Magnetization curves of an Ising model on the hyperkagome lattice, with J₁, J₂, J₂′ and J₂″

The infinite hyperkagome lattice has sites (1,−1,−1), (2,0,−1), (−1,1,−1), (1,0,0), (0,1,0), (−1,2,0), (−1,−1,1), (0,0,1), (2,2,1), (0,−1,2), (2,1,2), (1,2,2), repeated with periods (4,0,0), (0,4,0) and (0,0,4), with metric R² = x² + y² + z². Each site has a spin σ = ±1, and H = Σ J σᵢσⱼ, counting each pair once, with couplings labelled by symmetry class.

class | R² | example | pairs per site
1 | 2 | (1,0,0) to (0,1,0) | 2
2 | 6 | (2,0,−1) to (0,1,0) | 2
2′ | 6 | (1,0,0) to (−1,−1,1) | 1
2″ | 6 | (0,1,0) to (2,2,1) | 1

Bound the least energy per site E₀ at each magnetization M from 0 to 1, for (J₁, J₂, J₂′, J₂″) = (20, −7, 5, 1), (12, 1, 6, 6) and (20, 6, 3, −13).

With spatial averages M = ⟨σ⟩ and C = ⟨σᵢσⱼ⟩, the energy per site is E = 2J₁C₁ + 2J₂C₂ + J₂′C₂′ + J₂″C₂″. An inequality that holds in every state of a small cluster can be averaged over all the cluster's symmetry images. That makes it a linear constraint on these moments in any configuration, periodic or not. Below, a, b, c, … are the values on a cluster's sites, in order, and brackets give the classes of their pairs. Coexisting domains of two structures attain the chord between their points (M, E). Kanamori's method proves a chord to be E₀ by writing E minus the chord as a sum of nonnegative terms.

For (20, −7, 5, 1), E = 40C₁ − 14C₂ + 5C₂′ + C₂″. A search of periodic cells suggests these structures, with moments (M, C₁, C₂, C₂′, C₂″):
I: σ = +1 only where 2x + y ≡ 2, 3 mod 4 (12-site cell); (−1/3, −1/3, 1, −1/3, −1/3); E = −88/3
II: σ = −1 only where 2x + y ≡ 2, 3 mod 4 (12-site cell); (1/3, −1/3, 1, −1/3, −1/3); E = −88/3
III: σ = +1 everywhere; (1, 1, 1, 1, 1); E = 32

On the equilateral triangle a (1,0,0), b (3,−1,1), c (2,1,2) [all pairs in class 2″], ⟨(a+b+c)²⟩ = 3 + 6C₂″ ≥ 1, as the sum is odd, so L₁ = 1 + 3C₂″ ≥ 0.
On the triangle a (1,0,0), b (0,1,0), c (−1,−1,1) [ab in class 1; bc in 2; ac in 2′], (a+b−c)² ≥ 1 gives L₂ = 1 + C₁ − C₂ − C₂′ ≥ 0.
On (1,−1,−1), (1,0,0), (0,1,0) [ab, bc in 1; ac in 2′], (a+b+c)² ≥ 1 gives L₃ = 1 + 2C₁ + C₂′ ≥ 0.
Chord I–II is exact, as E + 88/3 = (1/3)L₁ + 10L₂ + 15L₃ + 4(1 − C₂) ≥ 0.
On (0,1,0), (2,2,1) [in class 2″], L₄ = ⟨(1−a)(1−b)⟩ = 1 − 2M + C₂″ ≥ 0.
On (1,0,0), (−1,−1,1) [in class 2′], L₅ = ⟨(1−a)(1−b)⟩ = 1 − 2M + C₂′ ≥ 0.
On (1,0,0), (0,1,0) [in class 1], L₆ = ⟨(1−a)(1−b)⟩ = 1 − 2M + C₁ ≥ 0.
Chord II–III is exact, as E − (92M − 60) = 14L₂ + L₄ + 19L₅ + 26L₆ ≥ 0.

So in a field, with energy E − hM, M = 1/3 for 0 < h < 92 and M = 1 for h > 92. A linear program at fixed M also bounds E₀, starting from the range that the one-site moment leaves each term alone (Fréchet's inequalities). At the M of II these already give E₀ ≥ −88/3, which it attains. The L add nothing there.

For (12, 1, 6, 6), E = 24C₁ + 2C₂ + 6C₂′ + 6C₂″. The candidates are:
IV: σ = −1 only where y ≡ 1 mod 2 (12-site cell); (0, −1/3, −1/3, −1/3, −1/3); E = −38/3
II: M = 1/3, E = −10
V: σ = −1 only where x − y + z ≡ 3 mod 4 (12-site cell); (1/2, 0, 0, 0, 0); E = 0
III: M = 1, E = 38

On (1,0,0), (0,1,0), (0,0,1) [all pairs in class 1], (a+b+c)² ≥ 1 gives L₇ = 1 + 3C₁ ≥ 0.
On the tetrahedron a (1,0,0), b (0,1,0), c (−1,−1,1), d (0,0,1) [ab, ad, bd, cd in 1; bc in 2; ac in 2′], ⟨(a+b+c+d−1)²⟩ = 5 − 8M + 8C₁ + 2C₂ + 2C₂′ ≥ 1, so L₈ = 2 − 4M + 4C₁ + C₂ + C₂′ ≥ 0.
Chord IV–II is exact, as E − (8M − 38/3) = 2L₁ + 4L₃ + (8/3)L₇ + 2L₈ ≥ 0.
Chord II–V is exact, as E − (60M − 30) = 6L₄ + 4L₅ + 16L₆ + 2L₈ ≥ 0.
On (2,0,−1), (0,1,0) [in class 2], L₉ = ⟨(1−a)(1−b)⟩ = 1 − 2M + C₂ ≥ 0.
Chord V–III is exact, as E − (76M − 38) = 6L₄ + 6L₅ + 24L₆ + 2L₉ ≥ 0.
So M = 0 for 0 < h < 8, M = 1/3 for 8 < h < 60, M = 1/2 for 60 < h < 76 and M = 1 for h > 76. At M = 1/3 the linear program's bound, with Fréchet's inequalities always kept, drops from −10 to −38/3 without L₈. No other single L matters there.

For (20, 6, 3, −13), E = 40C₁ + 12C₂ + 3C₂′ − 13C₂″. The candidates are:
VI: σ = −1 only where x + 2y ≡ 0, 1 mod 4 (12-site cell); (0, −1/3, −1/3, 1, 1); E = −82/3
VII: σ = −1 only at (0,1,−8), (2,2,−7), (0,3,−6), (2,0,−5), (1,0,−4), (3,2,−4), (3,3,−3), (2,1,−2), (1,3,−1), (0,1,0), (0,0,1), (2,2,1), (1,2,2), (3,1,3), (1,0,4), (3,3,5), (2,1,6), (0,3,6), (2,0,7), (3,2,8), (0,0,9), (1,2,10), (3,1,11), (1,3,11), with periods (4,0,0), (0,4,0), (0,0,20) (60-site cell); (1/5, −1/3, −1/15, 7/15, 1); E = −386/15
VIII: σ = −1 only at (0,1,−4), (2,2,−3), (0,3,−2), (2,0,−1), (3,2,0), (0,0,1), (1,2,2), (3,1,3), (1,0,4), (3,3,5), (2,1,6), (1,3,7), with periods (4,0,0), (0,4,0), (0,0,12) (36-site cell); (1/3, −1/3, 1/9, 5/9, 1); E = −70/3
IX: σ = −1 only at (3,2,0), (0,3,2), (2,0,3), with periods (4,0,0), (0,4,0), (0,0,4) (12-site cell); (1/2, 0, 0, 1, 1); E = −10
X: σ = −1 only at (1,3,−1), (0,1,0), (3,6,0), (2,2,1), (0,−1,2), (2,0,3), with periods (4,0,0), (0,4,4), (0,−4,8) (36-site cell); (2/3, 1/3, 1/3, 5/9, 1); E = 6
XI: σ = −1 only at (1,0,0), (−1,3,1), (2,1,2), with periods (4,4,0), (4,0,4), (0,4,4) (24-site cell); (3/4, 1/2, 1/2, 1/2, 1); E = 29/2
III: M = 1, E = 42

On a (0,−1,−2), b (1,−1,−1), c (−2,0,−1), d (−1,1,−1), e (−1,−2,0), f (1,0,0), g (0,1,0), k (−1,−1,1), l (0,0,1), add these lines, whose means follow the arrows:
  −2(a + c + e) − 3(b + d + f + g + k + l) → −24M
  6(ab + cd + ek) + 3(bf + dg + fg + fl + gl + kl) → 36C₁
  9(af + cg + el) + 3(bl + df + gk) → 36C₂
  3(bg + dl + fk) → 9C₂′
  −10(ac + ae + ce) → −30C₂″
  3(bd + bk + dk) − 3(ag + cl + ef) → 0, in a further class 3, with R² = 8
Over 2⁹ states the least sum is −45, so L₁₀ = 15 − 8M + 12C₁ + 12C₂ + 3C₂′ − 10C₂″ ≥ 0.
Chord VI–VII is exact, as E − (8M − 82/3) = (28/3)L₇ + L₁₀ + 3(1 − C₂″) ≥ 0.
On a (2,0,−1), b (3,1,−1), c (1,0,0), d (0,1,0), e (2,2,1), add:
  −(a + b + c + d) → −4M
  ab + ac + cd → 3C₁
  ad + bc + be → 3C₂
  −de → −C₂″
Over 2⁵ states the least sum is −3, so L₁₁ = 3 − 4M + 3C₁ + 3C₂ − C₂″ ≥ 0.
On the sites of L₁₀, add:
  −2(a + c + e) − 6(b + d + f + g + k + l) → −42M
  3(ab + bf + cd + dg + ek + fg + fl + gl + kl) → 27C₁
  6(af + cg + el) + 3(bl + df + gk) → 27C₂
  3(bg + dl + fk) → 9C₂′
  −7(ac + ae + ce) → −21C₂″
  3(bd + bk + dk) − 3(ag + cl + ef) → 0, in class 3
Over 2⁹ states the least sum is −36, so L₁₂ = 12 − 14M + 9C₁ + 9C₂ + 3C₂′ − 7C₂″ ≥ 0.
Chord VII–VIII is exact, as E − (18M − 88/3) = (28/3)L₇ + L₁₁ + L₁₂ + 5(1 − C₂″) ≥ 0.
On a (2,0,−1), b (3,1,−1), c (1,0,0), d (0,1,0), e (3,2,0), f (2,2,1), add:
  −(d + f) − 2(a + b + c + e) → −10M
  ab + ac + be + cd + ef → 5C₁
  2ad + bc + bf → 4C₂
  ae → C₂′
  −2df → −2C₂″
  ce − af → 0, in class 3
Over 2⁶ states the least sum is −6, so L₁₃ = 6 − 10M + 5C₁ + 4C₂ + C₂′ − 2C₂″ ≥ 0.
Chord VIII–IX is exact, as E − (80M − 50) = 25L₆ + 3L₁₃ + 7(1 − C₂″) ≥ 0.
On the sites of L₁₀, add:
  −4(a + c + e) − 12(b + d + f + g + k + l) → −84M
  3(ab + bf + cd + dg + ek + fg + fl + gl + kl) → 27C₁
  6(af + cg + el) + 3(bl + df + gk) → 27C₂
  3(bg + dl + fk) → 9C₂′
  −5(ac + ae + ce) → −15C₂″
  3(bd + bk + dk) − 3(ag + cl + ef) → 0, in class 3
Over 2⁹ states the least sum is −48, so L₁₄ = 16 − 28M + 9C₁ + 9C₂ + 3C₂′ − 5C₂″ ≥ 0.
Chord IX–X is exact, as E − (96M − 58) = 31L₆ + 3L₉ + L₁₄ + 8(1 − C₂″) ≥ 0.
Chord X–XI is not proved: E − (102M − 436/7) = (9/7)L₅ + (244/7)L₆ + (48/7)L₉ + (4/7)L₁₄ + (71/7)(1 − C₂″) ≥ 0 falls 2/7 short, at moments (5/7, 3/7, 3/7, 3/7, 1) for which no structure was found.
Chord XI–III is exact, as E − (110M − 68) = 3L₅ + 40L₆ + 12L₉ + 13(1 − C₂″) ≥ 0.
So M = 0 for 0 < h < 8, M = 1/5 for 8 < h < 18, M = 1/3 for 18 < h < 80, M = 1/2 for 80 < h < 96 and M = 1 for h > 110. This leaves out the structures next to an unproved chord.

The searches whose results were kept took 0.6 s.